Bounds from concavity in the extended Hubbard model on the zigzag ladder at n = 7/8

Spin-½ electrons move on an infinite one-dimensional lattice. The bonds are of two types:
  α (first neighbours): j–(j+1), with t = 1
  β (second neighbours): j–(j+2), with t = −1
Each site has four bonds.

  H = Σ_bonds [−t T_ij + V n_i n_j] + Σ_sites U d_i,

with T_ij = Σ_σ (c†_iσ c_jσ + h.c.), n_i = n_i↑ + n_i↓ and d_i = n_i↑ n_i↓. Here V = 1.5 and U = 4. There are n = 7/8 electrons per site, and e is the ground-state energy per site. What do energy bounds at other values of U prove about w = ⟨∂H/∂U⟩ per site, in any ground state at U = 4?

Bounds on e and w are rounded outwards (lower ones down, upper ones up). Gaps come from the printed numbers.

Here w = ⟨d_i⟩, averaged over equivalent terms. The ground state at U = 4 is a trial state at any other U, so e(U) ≤ e(4) + (U − 4)w. A lower bound at a larger U therefore limits w from below, and one at a smaller U from above.

Lower bounds come from Anderson's argument. In a symmetry-averaged state equivalent terms have equal means, so one cell of H − μ Σ n_i has the same mean as any cluster operator h with the same total coefficient for each type of term. That mean is at least the lowest level of h over all particle numbers. The coefficients are optimized on the sites 0 1 2 3, and then on 0 1 2 3 4 5 6 7, there with T_ij and S_i·S_j allowed on further pairs (S_i the spin at i), in 13 s a point. Upper bounds are from matrix-product states of bond dimension up to 56. The gap between the two is given relative to the energy that the upper bound gains over uncorrelated sites, filled at random so as to minimize just the on-site terms.

At U = 4, with sites numbered from 1 as listed, the coefficients on four sites, at μ = 4.88, round to
  h = −0.61(T_12 + T_34)/2 − 0.39 T_23 + (T_13 + T_24)/2 + 1.94(d_1 + d_4)/2 + 2.06(d_2 + d_3)/2 + 0.86(n_1 n_2 + n_3 n_4)/2 + 0.64 n_2 n_3 + 1.5(n_1 n_3 + n_2 n_4)/2 − 1.98(n_1 + n_4)/2 − 2.9(n_2 + n_3)/2.
With 0, 1, 2, … electrons the lowest levels are about 0.00, −1.88, −3.18, −3.758, −3.760, −2.68, −1.04, 2.24, 6.24. The proved minimum gives e ≥ −3.7597 + 4.88 × 0.875 ≥ 0.510. A separate certificate, not shown, has less rounded coefficients, and its own minimum over all particle numbers gives 0.511.

At U = 8, the coefficients on four sites, at μ = 6.46, round to
  h = −0.62(T_12 + T_34)/2 − 0.38 T_23 + (T_13 + T_24)/2 + 3.87(d_1 + d_4)/2 + 4.13(d_2 + d_3)/2 + 0.94(n_1 n_2 + n_3 n_4)/2 + 0.56 n_2 n_3 + 1.5(n_1 n_3 + n_2 n_4)/2 − 2.8(n_1 + n_4)/2 − 3.66(n_2 + n_3)/2.
The levels are about 0.00, −2.25, −3.97, −4.672, −4.673, −3.24, −1.19, 2.50, 7.08. The proved minimum gives e ≥ −4.6735 + 6.46 × 0.875 = 0.979.

The table's other lower bounds, including all those on 8 sites, come from separate certificates that are not shown. Unless stated otherwise, what follows uses the better lower bound in each row.
U | lower bound, 4 sites | lower bound, 8 sites | upper bound | uncorrelated sites | gap
0 | −0.319 | 0.197 | – | – | –
1 | −0.073 | 0.472 | – | – | –
2 | 0.147 | 0.696 | 0.856 | 2.297 | 11%
3 | 0.341 | 0.875 | – | – | –
4 | 0.511 | 1.020 | 1.164 | 2.297 | 13%
6 | 0.783 | 1.224 | – | – | –
8 | 0.979 | 1.353 | 1.470 | 2.297 | 14%
12 | 1.227 | 1.500 | – | – | –
16 | 1.369 | 1.579 | – | – | –

The chords from U = 4 are:
  to 0: w ≤ (1.164 − 0.197)/4 ≤ 0.242
  to 1: w ≤ (1.164 − 0.472)/3 ≤ 0.231
  to 2: w ≤ (1.164 − 0.696)/2 ≤ 0.234
  to 3: w ≤ (1.164 − 0.875) ≤ 0.289
  to 6: w ≥ (1.224 − 1.164)/2 ≥ 0.030
  to 8: w ≥ (1.353 − 1.164)/4 ≥ 0.047
  to 12: w ≥ (1.500 − 1.164)/8 ≥ 0.042
  to 16: w ≥ (1.579 − 1.164)/12 ≥ 0.034
So 0.047 ≤ w ≤ 0.231, from U = 8 and 1. The trial state has 0.120 (uncertified). With four sites the range is 0.017 to 0.371. The short chord to 6 is not the best, and over so small a step the gap 0.144 amounts to 0.072 in w.

At U = 2 the best chords go to 6 and 0: w ≥ (1.224 − 0.856)/4 ≥ 0.092 and w ≤ (0.856 − 0.197)/2 ≤ 0.330, against 0.196 in the trial state.
At U = 8 the best chords go to 16 and 4: w ≥ (1.579 − 1.470)/8 ≥ 0.013 and w ≤ (1.470 − 1.020)/4 ≤ 0.113, against 0.046 in the trial state.
These two ranges overlap, so they do not prove that w changes at all. Concavity also fills in the table: e(5) is at least the average of 1.020 and 1.224, so at least 1.122, and at most 1.164 + 1 × (0.231) ≤ 1.395.